Weighted cluster bounds for the Hubbard model on a chain with four-rings and six sites per cell at n = 2/3

Spin-½ electrons move on an infinite one-dimensional lattice with sites A, B, C, D, E and F in each cell. Each cell's bonds, with the far end's cell offset in brackets, are of four types:
  α: A–B, C–D
  β: A–D
  γ: A–F, D–E, A–E(1), F–D(1)
  δ: B–C
Coordination numbers are 4 for A and D, and 2 for B, C, E and F.

  H = −Σ_bonds t T_ij + Σ_sites U d_i,

with T_ij = Σ_σ (c†_iσ c_jσ + h.c.), n_i = n_i↑ + n_i↓ and d_i = n_i↑ n_i↓. Here t = 1 and U = 4. There are n = 2/3 electrons per site, or 4 per cell, and e is the ground-state energy per site. How well do clusters of 2 to 8 sites, and stars, bound e from below?

Bounds are rounded outwards (lower ones down, upper ones up), and levels are rounded down unless marked “about”. Unless stated otherwise, gaps and percentages come from the printed numbers.

Single bonds. Sharing each site's terms equally among its bonds writes H − μ Σ n_i, with μ = −1.2, as a sum of two-site operators h.
  α, 2 per cell (1 = A, 2 = B): h = −T_12 + d_1 + 2 d_2 + 0.3 n_1 + 0.6 n_2. With N = 0 to 4 electrons the lowest levels are 0, 0.45 − 0.05√409 ≥ −0.5612, −0.5587, 2.85 − 0.05√569 ≥ 1.6573 and 4.8.
  β, 1 per cell (1 = A, 2 = D): h = −T_12 + (d_1 + d_2) + 0.3(n_1 + n_2). The levels are 0, −0.7, 1.1 − 0.5√17 ≥ −0.9616, 0.9 and 3.2.
  γ, 4 per cell (1 = A, 2 = F): the same h as α.
  δ, 1 per cell (1 = B, 2 = C): h = −T_12 + 2(d_1 + d_2) + 0.6(n_1 + n_2). The levels are 0, −0.4, 2.2 − √5 ≥ −0.0361, 2.8 and 6.4.
A cell has ⟨Σ n_i⟩ = 4, so e ≥ [2 × (−0.5612) − 0.9616 + 4 × (−0.5612) − 0.4 − 1.2 × 4]/6 ≥ −1.5882.

Stars. Give each site its own terms, with μ = 0.2, and half of each of its bonds. Its neighbours then enter through a single orbital 2, with hopping ½√(Σt²).
  A and D: Σt² = 4 × 1², so h = −T_12 + 4 d_1 − 0.2 n_1, with lowest levels 0, −0.1 − 0.1√101 ≥ −1.1050, −1.7308, 1.7 − 0.1√461 ≥ −0.4471 and 3.6 for N = 0 to 4.
  B and C: Σt² = 2 × 1², so h = −√0.5 T_12 + 4 d_1 − 0.2 n_1, with lowest levels 0, −0.1 − 0.1√51 ≥ −0.8142, −1.2242, 1.7 − 0.1√411 ≥ −0.3274 and 3.6 for N = 0 to 4.
  E and F: Σt² = 2 × 1², so h = −√0.5 T_12 + 4 d_1 − 0.2 n_1, with lowest levels 0, −0.1 − 0.1√51 ≥ −0.8142, −1.2242, 1.7 − 0.1√411 ≥ −0.3274 and 3.6 for N = 0 to 4.
So e ≥ [2 × (−1.7308) + 2 × (−1.2242) + 2 × (−1.2242) + 0.2 × 4]/6 ≥ −1.2598.

Upper bounds come from trial states. Uncorrelated sites, filled at random so as to minimize just the on-site terms, have energy 0. A Hartree–Fock state (local spins up to 0.25, hardly any net spin) gives e ≤ −0.8124. Matrix-product states of bond dimension 16, 40 and 100 give e ≤ −0.9328, −0.9405 and −0.9406. A gap is the distance from a lower bound to −0.9406, relative to the energy 0.9406 gained over the uncorrelated sites.

Anderson's clusters. Averaging a ground state over the lattice's symmetries keeps its energy and gives equivalent terms equal means. The equivalent sites are A ~ D, B ~ C and E ~ F. So if a cluster operator h has the same total coefficient, for each type of term, as one cell of H − μ Σ n_i, then 6e − 4μ = ⟨h⟩, which is at least the lowest level λ of h over all sectors of particle number and Sᶻ. Each bound has its own best μ, and a cluster's means refer to a mixture of the lowest states of h with the right density. Several clusters (I, II, …) may share h, and then their λ add. In equal sharing, each of them counts once for every symmetric copy that it has per cell. The table gives the lower bound on e when each total is shared equally, and when the shares are optimized. Sites are named by position, so B1 is site B of cell 1.
row | sites | shape | bonds | largest sector | equal weights | optimized | gap | seconds
(a) | A0 B0 C0; A0 D0 E0 | path; path | 1α 1δ; 1β 1γ | 9 | −1.6499 | −1.4733 | 57% | 0.1
(b) | A0 B0 C0 D0; A0 F0 D1 E1 | 4-ring; 4-ring | 2α 1β 1δ; 4γ | 36 | −1.0590 | −1.0569 | 12% | 0.2
(c) | A0 B0 C0 D0 E0 | 4-ring, one dangling site | 2α 1β 1γ 1δ | 100 | −1.3072 | −1.1916 | 27% | 0.2
(d) | A0 B0 C0 D0 F0 E1 | 4-ring, two dangling sites | 2α 1β 2γ 1δ | 400 | −1.1658 | −1.0522 | 12% | 0.3
(e) | A0 B0 C0 D0 F0 D1 E1 | two 4-rings | 2α 1β 4γ 1δ | 1225 | −1.0047 | −0.9738 | 3.5% | 1
(f) | A0 B0 C0 D0 F0 C1 D1 E1 | two 4-rings, one dangling site | 3α 1β 4γ 1δ | 4900 | −1.0246 | −0.9728 | 3.4% | 8
With equal weights (c), (d) and (f) each lose to some smaller cluster. Optimized, (e) with 7 sites beats every equal-weight row.

Number the sites as listed, from 1. Row (a) has bonds α 12, δ 23 in I and β 12, γ 23 in II. Its optimized weights, at μ = −0.46, round to
  h on I = −2 T_12 − T_23 + 1.67 d_1 + 6.93 d_2 + 1.07 d_3 + 0.55 n_1 + 0.83 n_2 + 0.09 n_3.
  h on II = −T_12 − 4 T_23 + 0.22 d_1 + 6.11 d_2 + 8 d_3 − 0.46 n_1 + 0.83 n_2 + 0.92 n_3.
With 0, 1, 2, … electrons the lowest levels are about 0.00, −1.61, −2.288, −1.68, −0.44, 4.08, 12.61 on I; 0.00, −3.31, −4.712, −4.710, −4.29, 4.83, 16.91 on II. The proved minima give e ≥ [−2.2883 − 4.7116 − 0.46 × 4]/6 ≥ −1.4734. A separate certificate, not shown, has less rounded coefficients, and its own minima over all particle numbers give −1.4733.

Row (b) has bonds α 12 34, β 14, δ 23 in I and γ 12 14 23 34 in II. Its optimized weights, at μ = 0.71, round to
  h on I = −2(T_12 + T_34)/2 − T_14 − T_23 + 4.22(d_1 + d_4)/2 + 8(d_2 + d_3)/2 − 0.71(n_1 + n_4)/2 − 1.42(n_2 + n_3)/2.
  h on II = −4(T_12 + T_14 + T_23 + T_34)/4 + 3.78(d_1 + d_3)/2 + 8(d_2 + d_4)/2 − 0.71(n_1 + n_3)/2 − 1.42(n_2 + n_4)/2.
The levels are about 0.00, −2.55, −4.579, −4.566, −4.581, −2.81, −0.86, 3.18, 7.96 on I; 0.00, −2.54, −4.600, −4.585, −4.604, −3.28, −1.14, 2.92, 7.52 on II. The proved minima give e ≥ [−4.5807 − 4.6041 + 0.71 × 4]/6 ≥ −1.0575. A separate certificate with less rounded coefficients gives −1.0569.

Row (d) has bonds α 12 34, β 14, γ 15 16, δ 23. Its optimized weights, at μ = 0.12, round to
  h = −1.84 T_12 − 0.16 T_34 − T_14 − 4(T_15 + T_16)/2 − T_23 + 8.07 d_1 − 0.07 d_4 + 5.29 d_2 + 2.71 d_3 + 8(d_5 + d_6)/2 − 0.25 n_1 + 0.01 n_4 − 0.26 n_2 + 0.02 n_3 − 0.24(n_5 + n_6)/2.
The levels are about 0.00, −3.77, −6.21, −6.792, −6.793, −6.794, −6.60, −5.58, −2.52, 0.89, 5.36, 12.61, 22.56. The proved minimum gives e ≥ [−6.7940 + 0.12 × 4]/6 ≥ −1.0524. A separate certificate with less rounded coefficients gives −1.0522.

Row (e) has bonds α 12 34, β 14, γ 15 17 56 67, δ 23. In its certificate, at μ = 0.66, h is the sum over rows of the coefficient times the average of the operators.
operators | equal share | mean at equal shares (uncertified) | optimized coefficient, rounded
T_ij on α bonds, total −2:
  T_12 | 1/2 | 0.72 | −1.33
  T_34 | 1/2 | 1.02 | −0.67
T_ij on γ bonds, total −4:
  T_15, T_17 | 1/2 | 0.76 | −2.72
  T_56, T_67 | 1/2 | 1.04 | −1.28
d_i on A and D, total 8:
  d_1 | 1/3 | 0.07 | 5.51
  d_4 | 1/3 | 0.08 | 1.27
  d_6 | 1/3 | 0.05 | 1.22
d_i on B and C, total 8:
  d_2 | 1/2 | 0.05 | 4.33
  d_3 | 1/2 | 0.04 | 3.67
n_i on A and D, total −1.32:
  n_1 | 1/3 | 0.64 | −0.58
  n_4 | 1/3 | 0.81 | −0.31
  n_6 | 1/3 | 0.62 | −0.43
n_i on B and C, total −1.32:
  n_2 | 1/2 | 0.81 | −0.67
  n_3 | 1/2 | 0.71 | −0.65
The terms that leave no choice add −T_14 − T_23 + 8(d_5 + d_7)/2 − 1.32(n_5 + n_7)/2.
The levels are about 0.00, −3.35, −5.98, −7.40, −8.481, −8.484, −8.448, −8.26, −7.22, −6.00, −3.41, −0.13, 3.75, 9.24, 16.08. The proved minimum gives e ≥ [−8.4836 + 0.66 × 4]/6 ≥ −0.9740. A separate certificate with less rounded coefficients gives −0.9738. Equal weights let ⟨T_34⟩ exceed ⟨T_12⟩ by 0.30, and the optimum brings both to about 0.67.

Reweighting (e) gains 0.0309, or 48% of its gap at equal weights. By the unrounded bounds of separate runs, reweighting only T_ij gives 52% of that gain, only d_i gives 1% and only n_i gives under 1%. Reweighting all but T_ij gives 6%, all but d_i gives 65% and all but n_i gives 98%.

The gap 0.0332 of (e) splits among the terms of H by the difference of their uncertified means:
term | coefficient per site | mean in the bound | in the best trial state | part of the gap
T_ij on α bonds | −1/3 | 0.67060 | 0.78372 | −0.0377
T_ij on β bonds | −1/6 | 0.85171 | 0.59708 | 0.0424
T_ij on γ bonds | −2/3 | 0.88016 | 0.83696 | 0.0288
T_ij on δ bonds | −1/6 | 1.16397 | 1.15072 | 0.0022
d_i on A and D | 4/3 | 0.06317 | 0.05956 | −0.0048
d_i on B and C | 4/3 | 0.04558 | 0.04768 | 0.0028
d_i on E and F | 4/3 | 0.02061 | 0.02013 | −0.0006
These approximate parts add up to 0.0331.

Result: −0.9728 ≤ e ≤ −0.9406, a gap of 3.4%. The lower bound comes from row (f), by a separate certificate that is not shown. The best mean-field energy found, −0.8124, is too high by 0.1282 to 0.1604.